The ground-state spin of Fe₇ as a sulfide-bridged trigonal prism with one end capped

Sites 1, 5, 6, 7 are Fe³⁺ (s = 5/2); sites 2, 3, 4 are Fe²⁺ (s = 2). H = Σ J Sᵢ·Sⱼ over 12 bonds (model values, cm⁻¹):
J = 300 on 5–6, 5–7, 6–7
J = 200 on 1–2, 1–3, 1–4
J = 150 on 2–3, 2–4, 3–4
J = 100 on 2–5, 3–6, 4–7
Without diagonalizing, which total spin from 0 to 16 has the least energy E(S)? M is the total Sᶻ.

Bounds are rounded outwards (lower ones down, upper ones up). Differences and the percentage come from the printed bounds.

Lieb–Mattis fails on the loop 1–2–3–1, with its 3 antiferromagnetic bonds. A best collinear state turns 3, 4, 5 down and frustrates 1–2, 3–4, 6–7, for an energy −11925 + 2×3475 = −4975 and |M| = 3.

S(A) sums the spins on the sites A, and a ⊗ b → c gives the sizes of two spins and of their sum. In a coupled state Sᵢ acts as gᵢS(A) (projection theorem), with g = 1 at first. Joining A to B adds the energy K times the product S(A)·S(B), where K = Σ J gᵢgⱼ over the bonds between them:
  Align S(2,4) to 4: g = 1/2, inner bonds 150×4 = 600.
  S₅ with S₇, 5/2 ⊗ 5/2 → 3: product (12 − 8.75 − 8.75)/2 = −2.75, K = 300, energy −825; g scales by 1/2 and 1/2.
  S₁ with S(2,4), 5/2 ⊗ 4 → 3/2: product (3.75 − 8.75 − 20)/2 = −12.5, K = 2×200×(1/2) = 200, energy −2500; g scales by (8.75 − 12.5)/3.75 = −1 and 2.
  S₃ with S(5,7), 2 ⊗ 3 → 5: product (30 − 6 − 12)/2 = 6, K = 0, energy 0; g scales by (6 + 6)/30 = 2/5 and 3/5.
  S(1,2,4) with S₆, 3/2 ⊗ 5/2 → 4: product (20 − 3.75 − 8.75)/2 = 3.75, K = 0, energy 0; g scales by (3.75 + 3.75)/20 = 3/8 and 5/8.
  S(1,2,4,6) with S(3,5,7), 4 ⊗ 5 → 1: product (2 − 20 − 30)/2 = −24, K = 200×(−3/8)×(2/5) + 2×150×(3/8)×(2/5) + 2×100×(3/10)×(3/8) + 100×(2/5)×(5/8) + 2×300×(3/10)×(5/8) = 175, energy −4200.
So min E ≤ 600 − 825 − 2500 − 4200 = −6925, with S = 1. A matrix-product state certifies E(0) ≤ −7396.5. Any sector with a lower bound above that is out.

Split H − 625M into solvable pieces, whose minima add up to a lower bound. M′ is a piece's own M:
  100 S₂·S₅ − 125M′ is least at 2 ⊗ 5/2 → 1/2: 100×(−7) − 125×(1/2) = −762.5; likewise S₃·S₆ and S₄·S₇
  25 S(1,2,3)² − 125M′ is least at spin 3/2: 25×3.75 − 125×(3/2) = −93.75; likewise S(1,2,4)² and S(1,3,4)²
  150 S(5,6,7)² − 500M′ is least at spin 3/2: 150×3.75 − 500×(3/2) = −187.5
  50 S(1,2,3,4)² − 250M′ is least at spin 3/2: 50×3.75 − 250×(3/2) = −187.5
Bonds in several pieces get their full J: 100 + 2×50 = 200 on 1–2; 100 + 50 = 150 on 2–3 (and bonds equivalent by symmetry). The pieces' fields total 250 + 3×125 = 625 on 1, 2, 3, 4; 500 + 125 = 625 on 5, 6, 7. Subtract the squares' s(s+1) terms, 6831.25. The sum is −3×762.5 − 3×93.75 − 187.5 − 187.5 − 6831.25 = −9775, so at M = S, E(S) ≥ −9775 + 625S. That reaches −7396.5 at S ≈ 3.81, and excludes S ≥ 4.

A moment bound minimizes ⟨H⟩ requiring only ⟨O†O⟩ ≥ 0 for spin polynomials O of a given degree (at degree 3, scalars and vectors on connected sites), and that S² acts as S(S+1) in the moments used. Optimality adds two facts about a sector's lowest state: ⟨[H, Sᵢ·Sⱼ×Sₖ]⟩ = 0, and ⟨[O, [H, O]]⟩ ≥ 0 for O = Σ c Sᵢ·Sⱼ. Certified bounds on E(S) (costs are for S = 0), with a dash where one wasn't run:
S | multiplets | degree 1 (6 moments, <0.1 s) ≥ | degree 2 (56, <0.1 s) ≥ | + optimality (56, 0.1 s) ≥ | + degree 3 (286, 1 s) ≥ | trial ≤
0 | 381 | −8385.8 | −7576.9 | −7559.4 | −7437.6 | −7396.5
1 | 1090 | −8280.7 | −7456.2 | −7436.4 | −7320.2 | −7291.6
2 | 1650 | −8027.5 | −7195.9 | – | – | –
3 | 1995 | −7636.5 | −6792.8 | – | – | –
The spins not listed are already excluded.

Degree 1 removes none; degree 2 removes S = 2 and 3; optimality removes none; degree 3 removes S = 1. E(0) is enclosed to 41.1 cm⁻¹ (0.56% of 7396.5). So the ground state has S = 0, and not the collinear 3. The lowest level of another spin lies between −7320.2 + 7396.5 = 76.3 and −7291.6 + 7437.6 = 146 cm⁻¹ higher.

Uncertified, symmetrized ⟨Sᵢ·Sⱼ⟩ at S = 0 in the last relaxation (trial state in brackets), for one bond of each symmetry class: −3.18 (−3.14) on 1–2, −0.95 (−1.00) on 2–3, −4.85 (−4.72) on 2–5, −4.05 (−4.05) on 5–6.